LiH₂⁴⁺ as an obtuse triangle, lowest π state: a lower bound from the local energy of a combination of Slater functions

An electron moves around these fixed nuclei, with positions (x, y, z) in bohr:
  1: charge 3 at (−0.09, 0.02, 0)
  2: charge 1 at (1.09, 2.56, 0)
  3: charge 1 at (1.39, −3.15, 0)
E is the lowest level that is odd in z. In atomic units, without the constant repulsion between the nuclei, H = −∇²/2 + V, where V is the sum over the nuclei of −(charge)/(distance from the nucleus). The lowest such state is χ = z times a positive function, as it has no nodes beyond those that its symmetry forces. Since ∇²χ = 0, ∇²(χf) = χΔf, where Δf = ∇²f + 2∇χ·∇f/χ.
A variational calculation with many Gaussians gives E ≈ −1.7302 (computed). The task is to prove a lower bound without a basis set.

Terms that are alike share a coefficient, and are written as sums:
  Σ is over all the nuclei
  Σ_A is over nucleus 1
  Σ_B is over nucleus 2
  Σ_C is over nucleus 3
  Σ_K is over the pair (1, 2), 2.8 apart
  Σ_L is over the pair (1, 3), 3.5 apart
  Σ_M is over the pair (2, 3), 5.7 apart
  Σ_T is over the triple (1, 2, 3)
Inside a sum, a, b and d are the electron's distances from the first, second and third nucleus. So |∇a| = 1 and Δa = 4/a, and c = ∇a·∇b is the cosine of the angle between the directions to the two nuclei. Also r² = x² + y² + z².

For a positive function P, which may have cusps but no kink across a surface, the local energy of φ = χP is
  W = Hφ/φ = V − ΔP/(2P).
For any state ψ of this symmetry, integration by parts gives ⟨ψ|H − W|ψ⟩ = ∫|∇ψ − ψ∇φ/φ|²/2 ≥ 0, so E ≥ inf W (Barta's inequality). If P is a linear combination of fixed functions, W ≥ a given bound is one linear constraint on the coefficients for each point, so the best bound comes from linear programs, and needs no integrals. Only a few constraints are active. Adding a multiple of f to P changes W at the rate ((V − W)f − Δf/2)/P. The sum of these rates, weighted by the active constraints' Lagrange multipliers, is the rate at which the best bound starts to change, so it gives the coefficient's sign. The exception is an f that outgrows P far away, as a negative coefficient would then make P negative. Limits are for ε → 0⁺. Where W diverges, the constraint is that its leading coefficient is not negative, and the rates are those of that coefficient. The rates use the printed coefficients. Multipliers and optimized values are only computed. The multipliers add up to 1, apart from those where W diverges, and negligible ones are left out. “Proved” means that P > 0 and W ≥ the bound were verified for all configurations by interval arithmetic on boxes, with 1/r as a coordinate far away, and with each pole bounded through its coefficient. Proved bounds are rounded down, and the gaps and their percentages come from the bounds and E as printed.

Far away, W tends to −k²/2 if P falls off as exp(−kr), so the bound can only approach E if k ≤ √(−2E) ≈ 1.86. Start with equal orbitals on all the nuclei, P = Σ(exp(−1.7a)). At a nucleus, W has a pole with coefficient 3.4/P minus the charge. For one nucleus of each kind:
  nucleus 1: P ≈ 1.011, coefficient 0.363
  nucleus 2: P ≈ 1.009, coefficient 2.370
  nucleus 3: P ≈ 1.003, coefficient 2.390
No pole is negative, and E ≥ −2.22 is proved, which leaves a gap of 0.49 to the computed E. W is lowest at (0.5, 1, 0), 1.1 from nucleus 1, which is constraint (1).

Each new term comes from a scan of simple ones, with exponents and constants sized from the variational calculation. Every candidate in turn is added, with all the coefficients roughly optimized, and is set aside if that fails or makes them very large. One of the rest is picked by how close its bound comes to the computed E, with a penalty for a long formula. The other candidates shown are sampled afterwards, favouring those that gain, but leaving out any that beat it or nearly tie. Pairs of the candidates shown are tried too, though some may be skipped. A pair is kept only if it looks clearly better than those tried that include the term picked and have no tiny coefficient. The search also tries dropping a term that it added earlier. These tries are reported only when they are adopted.

Round 1. About 130 candidates are tried for a term βf, including these:
  f = Σ_K(b exp(−1.7a)), Δf = Σ_K((4/b − 6.8b/a + 2.89b − 3.4c) exp(−1.7a)). It outgrows P far away, so β ≥ 0.
  f = Σ_B(exp(−1.7a)/(5 + a)), Δf = Σ_B((−6.8/(a(5 + a)) + 2.89/(5 + a) − 4/(a(5 + a)²) + 3.4/(5 + a)² + 2/(5 + a)³) exp(−1.7a)).
  f = exp(−3√(5 + r²)), Δf = (9r²/(5 + r²) + 3r²/((5 + r²)√(5 + r²)) − 15/√(5 + r²)) exp(−3√(5 + r²)).
  f = Σ_C(exp(−1.7a)/(5 + a)), Δf = Σ_C((−6.8/(a(5 + a)) + 2.89/(5 + a) − 4/(a(5 + a)²) + 3.4/(5 + a)² + 2/(5 + a)³) exp(−1.7a)).
  f = Σ_K((a − b) exp(−1.7a)), Δf = Σ_K((4/a − 6.8(a − b)/a − 4/b + 3.4(c − 1) + 2.89(a − b)) exp(−1.7a)).
With all the coefficients optimized again:
  f | rate at (1) | best β | bound
  Σ_K(b exp(−1.7a)) | −1.7 | no gain (meaning under about 1% of what is left to gain)
  Σ_B(exp(−1.7a)/(5 + a)) | −0.033 | −4.3 | −2.11
  exp(−3√(5 + r²)) | 0.0020 | 93 | −2.07
  Σ_C(exp(−1.7a)/(5 + a)) | −0.00080 | no gain
  Σ_K((a − b) exp(−1.7a)) | 1.9 | 0.035 | −2.14
Keep exp(−3√(5 + r²)), so that P = Σ(exp(−1.7a)) + β exp(−3√(5 + r²)).
With β = 90, E ≥ −2.08 is proved, which leaves a gap of 0.35.
At the optimum, the active constraints are:
  (1) (2.5, −0.3, 0), 2.6 from nucleus 1: multiplier 0.75
  (2) (0.4, 1.1, 0), 1.2 from nucleus 1: multiplier 0.25

Round 2. About 120 candidates are tried for a term γf, including these:
  f = Σ_M(b exp(−1.7a)), Δf = Σ_M((4/b − 6.8b/a + 2.89b − 3.4c) exp(−1.7a)). It outgrows P far away, so γ ≥ 0.
  f = x² exp(−1.7√(5 + r²))/(5 + r²), Δf = (2/(5 + r²) − 15.3x²/((5 + r²)√(5 + r²)) − 18x²/(5 + r²)² + 2.89r²x²/(5 + r²)² + 8.5r²x²/((5 + r²)²√(5 + r²)) + 8r²x²/(5 + r²)³) exp(−1.7√(5 + r²)).
  f = Σ_M((a − b) exp(−1.7a)), Δf = Σ_M((4/a − 6.8(a − b)/a − 4/b + 3.4(c − 1) + 2.89(a − b)) exp(−1.7a)).
  f = Σ_C(exp(−1.7a)), Δf = Σ_C((2.89 − 6.8/a) exp(−1.7a)).
  f = Σ_K(a² exp(−1.7b)), Δf = Σ_K((10 − 6.8a²/b + 2.89a² − 6.8ac) exp(−1.7b)). It outgrows P far away, so γ ≥ 0.
With all the coefficients optimized again:
  f | rates at (1), (2) | weighted sum | best γ | bound
  Σ_M(b exp(−1.7a)) | −0.36, −1.2 | −0.57 | no gain
  x² exp(−1.7√(5 + r²))/(5 + r²) | 0.10, −0.0055 | 0.074 | 0.056 | −2.07
  Σ_M((a − b) exp(−1.7a)) | 0.50, 1.1 | 0.65 | 0.15 | −2.02
  Σ_C(exp(−1.7a)) | −0.011, −0.0048 | −0.0095 | −0.57 | −2.07
  Σ_K(a² exp(−1.7b)) | −0.14, −2.6 | −0.76 | no gain
Keep Σ_M((a − b) exp(−1.7a)), so that P = Σ(exp(−1.7a)) + β exp(−3√(5 + r²)) + γ Σ_M((a − b) exp(−1.7a)).
With γ = 0.15 and β = 80, E ≥ −2.02 is proved, which leaves a gap of 0.29.

Round 3. About 120 candidates are tried for a term δf, including these:
  f = Σ_L((a − b) exp(−1.7a)), Δf = Σ_L((4/a − 6.8(a − b)/a − 4/b + 3.4(c − 1) + 2.89(a − b)) exp(−1.7a)).
  f = Σ_K(a exp(−1.7b)), Δf = Σ_K((4/a − 6.8a/b + 2.89a − 3.4c) exp(−1.7b)). It outgrows P far away, so δ ≥ 0.
  f = Σ_L(exp(−1.36a − 0.34b)), Δf = Σ_L((−5.44/a − 1.36/b + 0.1156(17 + 8c)) exp(−1.36a − 0.34b)).
  f = Σ_L((b − a) exp(−1.7b)), Δf = Σ_L((−4/a + 4/b − 6.8(b − a)/b + 3.4(c − 1) + 2.89(b − a)) exp(−1.7b)).
  f = Σ_T(exp(−0.57a − 0.57b − 0.57d)).
With all the coefficients optimized again:
  f | best δ | bound
  Σ_L((a − b) exp(−1.7a)) | 0.048 | −1.979
  Σ_K(a exp(−1.7b)) | 0.14 | −2.016
  Σ_L(exp(−1.36a − 0.34b)) | 0.47 | −1.940
  Σ_L((b − a) exp(−1.7b)) | 0.23 | −1.936
  Σ_T(exp(−0.57a − 0.57b − 0.57d)) | 1.6 | −1.918
Keep Σ_T(exp(−0.57a − 0.57b − 0.57d)), so that P = Σ(exp(−1.7a)) + β exp(−3√(5 + r²)) + γ Σ_M((a − b) exp(−1.7a)) + δ Σ_T(exp(−0.57a − 0.57b − 0.57d)).
With δ = 1.6, γ = 0.15 and β = 50, E ≥ −1.924 is proved, which leaves a gap of 0.19.

Round 4. So far k = 1.7. Try other values in P = Σ(exp(−ka)) + β exp(−3√(5 + r²)) + γ Σ_M((a − b) exp(−ka)) + δ Σ_T(exp(−ka/3 − kb/3 − kd/3)), with k/3 rounded up to two digits, optimizing the coefficients for each:
  k = 1.3: −2.476
  k = 1.4: −2.263
  k = 1.6: −1.986
  k = 1.7: −1.918
  k = 1.8: −1.898
Keep k = 1.8, so that P = Σ(exp(−1.8a)) + β exp(−3√(5 + r²)) + γ Σ_M((a − b) exp(−1.8a)) + δ Σ_T(exp(−0.6a − 0.6b − 0.6d)).
With δ = 4.6, γ = 0.15 and β = 40, E ≥ −1.899 is proved, which leaves a gap of 0.17.
At the optimum, the active constraints are:
  (1) (0.1, 0.9, 0), 0.90 from nucleus 1: multiplier 0.6
  (2) (−1.6, −2.1, 0), 2.6 from nucleus 1: multiplier 0.39
  (3) (0.9, 4.3, 0), 1.8 from nucleus 2: multiplier 0.01

Round 5. About 120 candidates are tried for a term ηf, including these:
  f = Σ_M(exp(−0.9a − 0.9b)/(a + b)), Δf = Σ_M((−3.6/(a(a + b)) − 3.6/(b(a + b)) + 1.62(1 + c)/(a + b) − 4/(a(a + b)²) − 4/(b(a + b)²) + 3.6(1 + c)/(a + b)² + 4(1 + c)/(a + b)³) exp(−0.9a − 0.9b)).
  f = Σ_K((a − b)² exp(−0.9a − 0.9b)), Δf = Σ_K((8(a − b)/a − 3.6(a − b)²/a − 8(a − b)/b − 3.6(a − b)²/b + 4(1 − c) + 1.62(1 + c)(a − b)²) exp(−0.9a − 0.9b)).
  f = y² exp(−1.8√(2 + r²))/(2 + r²), Δf = (2/(2 + r²) − 16.2y²/((2 + r²)√(2 + r²)) − 18y²/(2 + r²)² + 3.24r²y²/(2 + r²)² + 9r²y²/((2 + r²)²√(2 + r²)) + 8r²y²/(2 + r²)³) exp(−1.8√(2 + r²)).
  f = Σ_M((a² − b²) exp(−3a)), Δf = Σ_M((−24a + 12b²/a + 9a² − 9b² + 12bc) exp(−3a)).
With all the coefficients optimized again:
  f | rates at (1), (2), (3) | weighted sum | best η | bound
  Σ_M(exp(−0.9a − 0.9b)/(a + b)) | −0.0019, 0.000056, −0.00048 | −0.0011 | −35 | −1.871
  Σ_K((a − b)² exp(−0.9a − 0.9b)) | −0.17, −0.019, 3.1 | −0.078 | −0.052 | −1.895
  y² exp(−1.8√(2 + r²))/(2 + r²) | 0.13, 0.11, 0.0027 | 0.12 | 0.40 | −1.860
  Σ_M((a² − b²) exp(−3a)) | 0.77, −0.00015, −2.7 | 0.43 | no gain
Keep y² exp(−1.8√(2 + r²))/(2 + r²), so that P = Σ(exp(−1.8a)) + β exp(−3√(5 + r²)) + γ Σ_M((a − b) exp(−1.8a)) + δ Σ_T(exp(−0.6a − 0.6b − 0.6d)) + ηy² exp(−1.8√(2 + r²))/(2 + r²).
With η = 0.4, δ = 4, γ = 0.149 and β = 10, E ≥ −1.862 is proved, which leaves a gap of 0.13.
At the optimum, the active constraints are:
  (1) (−1.3, 0.4, 1.8), 2.2 from nucleus 1: multiplier 0.64
  (2) (0.51, 0.69, 0.04), 0.90 from nucleus 1: multiplier 0.35
  (3) (0.9, 4.7, 0), 2.1 from nucleus 2: multiplier 0.01

Round 6. About 120 candidates are tried for a term ζf, including these:
  f = Σ_K((a² − b²) exp(−3a)), Δf = Σ_K((−24a + 12b²/a + 9a² − 9b² + 12bc) exp(−3a)).
  f = Σ_A(exp(−1.8a)), Δf = Σ_A((3.24 − 7.2/a) exp(−1.8a)).
  f = y exp(−1.8√(2 + r²))/(2 + r²), Δf = (−12.6y/((2 + r²)√(2 + r²)) − 14y/(2 + r²)² + 3.24r²y/(2 + r²)² + 9r²y/((2 + r²)²√(2 + r²)) + 8r²y/(2 + r²)³) exp(−1.8√(2 + r²)).
  f = Σ_M(exp(−1.8a)/(5 + b)), Δf = Σ_M((−7.2/(a(5 + b)) + 3.24/(5 + b) − 4/(b(5 + b)²) + 3.6c/(5 + b)² + 2/(5 + b)³) exp(−1.8a)).
With all the coefficients optimized again:
  f | rates at (1), (2), (3) | weighted sum | best ζ | bound
  Σ_K((a² − b²) exp(−3a)) | 0.69, 3.7, −0.0047 | 1.7 | 0.016 | −1.847
  Σ_A(exp(−1.8a)) | 0.023, 0.095, −0.011 | 0.048 | 16 | −1.836
  y exp(−1.8√(2 + r²))/(2 + r²) | 0.010, 0.11, −0.0018 | 0.045 | 0.31 | −1.851
  Σ_M(exp(−1.8a)/(5 + b)) | −0.0030, −0.020, 0.24 | −0.0065 | −8.4 | −1.840
Keep Σ_A(exp(−1.8a)), so that P = Σ(exp(−1.8a)) + β exp(−3√(5 + r²)) + γ Σ_M((a − b) exp(−1.8a)) + δ Σ_T(exp(−0.6a − 0.6b − 0.6d)) + ηy² exp(−1.8√(2 + r²))/(2 + r²) + ζ Σ_A(exp(−1.8a)).
With ζ = 20, η = 6, δ = 100, γ = 0.1 and β = 10, E ≥ −1.837 is proved, which leaves a gap of 0.11.

Round 7. The term exp(−3√(5 + r²)) now adds little, as the others alone can reach −1.836.
Drop it, so that P = Σ(exp(−1.8a)) + γ Σ_M((a − b) exp(−1.8a)) + δ Σ_T(exp(−0.6a − 0.6b − 0.6d)) + ηy² exp(−1.8√(2 + r²))/(2 + r²) + ζ Σ_A(exp(−1.8a)).
With ζ = 20, η = 6, δ = 100 and γ = 0.1, E ≥ −1.837 is proved, which leaves a gap of 0.11.

Round 8. About 120 candidates are tried for a term βf, including these:
  f = exp(−1.8√(2 + r²)), Δf = (3.24r²/(2 + r²) + 1.8r²/((2 + r²)√(2 + r²)) − 9/√(2 + r²)) exp(−1.8√(2 + r²)).
  f = exp(−1.8√(5 + r²)), Δf = (3.24r²/(5 + r²) + 1.8r²/((5 + r²)√(5 + r²)) − 9/√(5 + r²)) exp(−1.8√(5 + r²)).
  f = Σ_L(ab exp(−1.5a − 1.5b)), Δf = Σ_L((4a/b + 4b/a − 9a − 9b + 2c + 4.5ab − 3ac − 3bc + 4.5abc) exp(−1.5a − 1.5b)).
  f = Σ_C(a² exp(−3a)), Δf = Σ_C((10 − 24a + 9a²) exp(−3a)).
  f = Σ_B(a exp(−3a)), Δf = Σ_B((4/a − 18 + 9a) exp(−3a)).
  f = Σ_M(exp(−1.8a − 0.9b)), Δf = Σ_M((−7.2/a − 3.6/b + 4.05 + 3.24c) exp(−1.8a − 0.9b)).
With all the coefficients optimized again:
  f | best β | bound
  exp(−1.8√(2 + r²)) | 4.9 | −1.789
  exp(−1.8√(5 + r²)) | 13 | −1.812
  Σ_L(ab exp(−1.5a − 1.5b)) | −12 | −1.831
  Σ_C(a² exp(−3a)) | no gain
  Σ_B(a exp(−3a)) | −6.2 | −1.835
  Σ_M(exp(−1.8a − 0.9b)) | −54 | −1.833
Keep exp(−1.8√(2 + r²)), so that P = Σ(exp(−1.8a)) + γ Σ_M((a − b) exp(−1.8a)) + δ Σ_T(exp(−0.6a − 0.6b − 0.6d)) + ηy² exp(−1.8√(2 + r²))/(2 + r²) + ζ Σ_A(exp(−1.8a)) + β exp(−1.8√(2 + r²)).
With β = 5, ζ = 4, η = 3.4, δ = 9 and γ = 0.14, E ≥ −1.79 is proved, which leaves a gap of 0.060.
At the optimum, the active constraints are:
  (1) (0.82, 0.24, 0), 0.94 from nucleus 1: multiplier 0.667
  (2) (−0.7, 2.4, 0), 1.8 from nucleus 2: multiplier 0.31
  (3) (−0.2, 0.7, 2.7), 2.8 from nucleus 1: multiplier 0.02
  (4) (0.5, 5.3, 0), 2.8 from nucleus 2: multiplier 0.003

Round 9. About 120 candidates are tried for a term κf, including these:
  f = Σ_K(ab exp(−1.5a − 1.5b)), Δf = Σ_K((4a/b + 4b/a − 9a − 9b + 2c + 4.5ab − 3ac − 3bc + 4.5abc) exp(−1.5a − 1.5b)).
  f = Σ_K(a² exp(−1.8b)), Δf = Σ_K((10 − 7.2a²/b + 3.24a² − 7.2ac) exp(−1.8b)). It outgrows P far away, so κ ≥ 0.
  f = Σ_M(exp(−0.9a − 0.9b)/(a + b)).
  f = Σ_K(exp(−1.44a − 0.36b)), Δf = Σ_K((−5.76/a − 1.44/b + 0.1296(17 + 8c)) exp(−1.44a − 0.36b)).
  f = Σ_M(b² exp(−1.8a)), Δf = Σ_M((10 − 7.2b²/a + 3.24b² − 7.2bc) exp(−1.8a)). It outgrows P far away, so κ ≥ 0.
  f = Σ_K(exp(−0.9a − 0.9b)), Δf = Σ_K((−3.6/a − 3.6/b + 1.62(1 + c)) exp(−0.9a − 0.9b)).
With all the coefficients optimized again:
  f | rates at (1), (2), (3), (4) | weighted sum | best κ | bound
  Σ_K(ab exp(−1.5a − 1.5b)) | −0.0017, 0.044, −0.0051, −0.025 | 0.012 | 0.16 | −1.788
  Σ_K(a² exp(−1.8b)) | −0.089, −0.63, −0.044, 64 | −0.064 | no gain
  Σ_M(exp(−0.9a − 0.9b)/(a + b)) | −0.00045, −0.000027, 0.000030, −0.00039 | −0.00031 | −66 | −1.776
  Σ_K(exp(−1.44a − 0.36b)) | 0.027, 0.025, 0.0030, −0.0037 | 0.026 | 2.7 | −1.777
  Σ_M(b² exp(−1.8a)) | −0.47, 2.4, −0.33, 140 | 0.84 | 0.0060 | −1.788
  Σ_K(exp(−0.9a − 0.9b)) | 0.0011, 0.10, 0.0035, 0.039 | 0.032 | 4.1 | −1.777
Keep Σ_M(exp(−0.9a − 0.9b)/(a + b)), so that P = Σ(exp(−1.8a)) + γ Σ_M((a − b) exp(−1.8a)) + δ Σ_T(exp(−0.6a − 0.6b − 0.6d)) + ηy² exp(−1.8√(2 + r²))/(2 + r²) + ζ Σ_A(exp(−1.8a)) + β exp(−1.8√(2 + r²)) + κ Σ_M(exp(−0.9a − 0.9b)/(a + b)).
With κ = −70, β = 5, ζ = 4.3, η = 3.4, δ = 18.8 and γ = 0.14, E ≥ −1.777 is proved, which leaves a gap of 0.047.

In all, P = Σ(exp(−1.8a)) + 0.14 Σ_M((a − b) exp(−1.8a)) + 18.8 Σ_T(exp(−0.6a − 0.6b − 0.6d)) + 3.4y² exp(−1.8√(2 + r²))/(2 + r²) + 4.3 Σ_A(exp(−1.8a)) + 5 exp(−1.8√(2 + r²)) − 70 Σ_M(exp(−0.9a − 0.9b)/(a + b))
gives E ≥ −1.777. The gap is 2.7% of the binding energy, −E.